Ground-state energy of a 3:1 mixture of point ions with Z = 3 and 4 in 2 dimensions

Classical point ions of the species P and Q, with charges Z = 3 and 4, fill a plane in the proportions 3:1. The pair energy is Z_i Z_j/r. A rigid background of charge density −1 neutralizes them, so a formula unit takes the area 13. Bound E₀, the infimum of the energy per formula unit P₃Q over all periodic arrangements, with any cell.

Bounds are rounded outwards (lower ones down, upper ones up). Gaps and other differences come from the printed bounds.

Write 1/r = ∫ exp(−τr²) dτ/√(πτ). Each Gaussian is nonnegative and so is its transform, so it contributes at least the larger of 0 and ½[13π/τ − 43], from the mean density and ΣZ² = 43, before the background removes the first term. They cross at τ = (13/43)π. Integrating gives Onsager's smearing bound, E₀ ≥ −2 × 43 × √(13/43) ≥ −47.29.

Neutral crystals can coexist as thick slabs, and their energies add. The table gives Ewald energies per particle. It has the pure crystals and the best compounds tried (overall or for this composition), whose free parameters are tuned within a range.
formula | structure type | if unmixed | change | value, at most
P | triangular | – | – | −10.187138
Q | triangular | – | – | −15.684126
PQ₂ | centred honeycomb | −13.851797 | 0.0035 | −13.848318
PQ₂ | double rows (b/a = 5) | −13.851797 | 0.0070 | −13.844821
P₂Q | centred honeycomb | −12.019467 | 0.00081 | −12.018662
P₃Q | centred kagome | −11.561385 | 0.0067 | −11.554671
The lowest combination with the right composition is 3 P + Q, with E ≤ −46.2455.

More generally, replace each pair energy by a smooth h_ij(r) that is no larger. If the matrix of Fourier transforms ĥ_ij(k) is positive semidefinite, the sum of h over all pairs and self-pairs is a sum of squares over k, so keeping k = 0 alone gives E₀ ≥ [Σ n_i n_j ∫(h_ij − v_ij)/13 − Σ n_i h_ii(0)]/2, where n = 3, 1 and v_ij is the true pair energy. A semidefinite program takes h_ij as a Gaussian-smoothed pair energy plus a polynomial in r² times a Gaussian, and interval arithmetic verifies it. Its dual is the relaxed optimum, a set of neighbour shells (uncertified, and counted only above 0.02 neighbours) that no crystal need have. The table has the nearest shell of each kind of pair. Gaps are relative to the size of the upper bound.
method | P around P | Q around P | Q around Q | lower bound | gap | seconds (per Gaussian width)
Gaussians | – | – | – | −47.29 | 2.3% | –
degree 3 | 4.05 at 1.88 | 2.18 at 2.03 | – | −46.2976 | 0.11% | 0.6
degree 7 | 3.68 at 1.87 | 2.18 at 2.00 | 1.54 at 3.64 | −46.2636 | 0.039% | 0.8
degree 15 | 3.69 at 1.87 | 2.16 at 2.00 | 1.64 at 3.56 | −46.2604 | 0.032% | 1.8
degree 25 | 3.69 at 1.87 | 2.16 at 2.00 | 1.46 at 3.54 | −46.2603 | 0.032% | 3.8
So −46.2603 ≤ E₀ ≤ −46.2455. For comparison, P has 6 P around P at 1.86; Q has 6 Q around Q at 2.15.

Do the species mix? For one species with Z = 1 at density 1, the same method proves an energy ε of at least −1.9605158 per particle. By scaling, a fully separated state, whatever its crystals, has E ≥ Σ n Z^(3/2) ε ≥ −46.2456, and the pure crystals above give E ≤ −46.2455. No trial state here is below −46.2456, so the bounds only show that mixing saves at most 0.0148 per formula unit.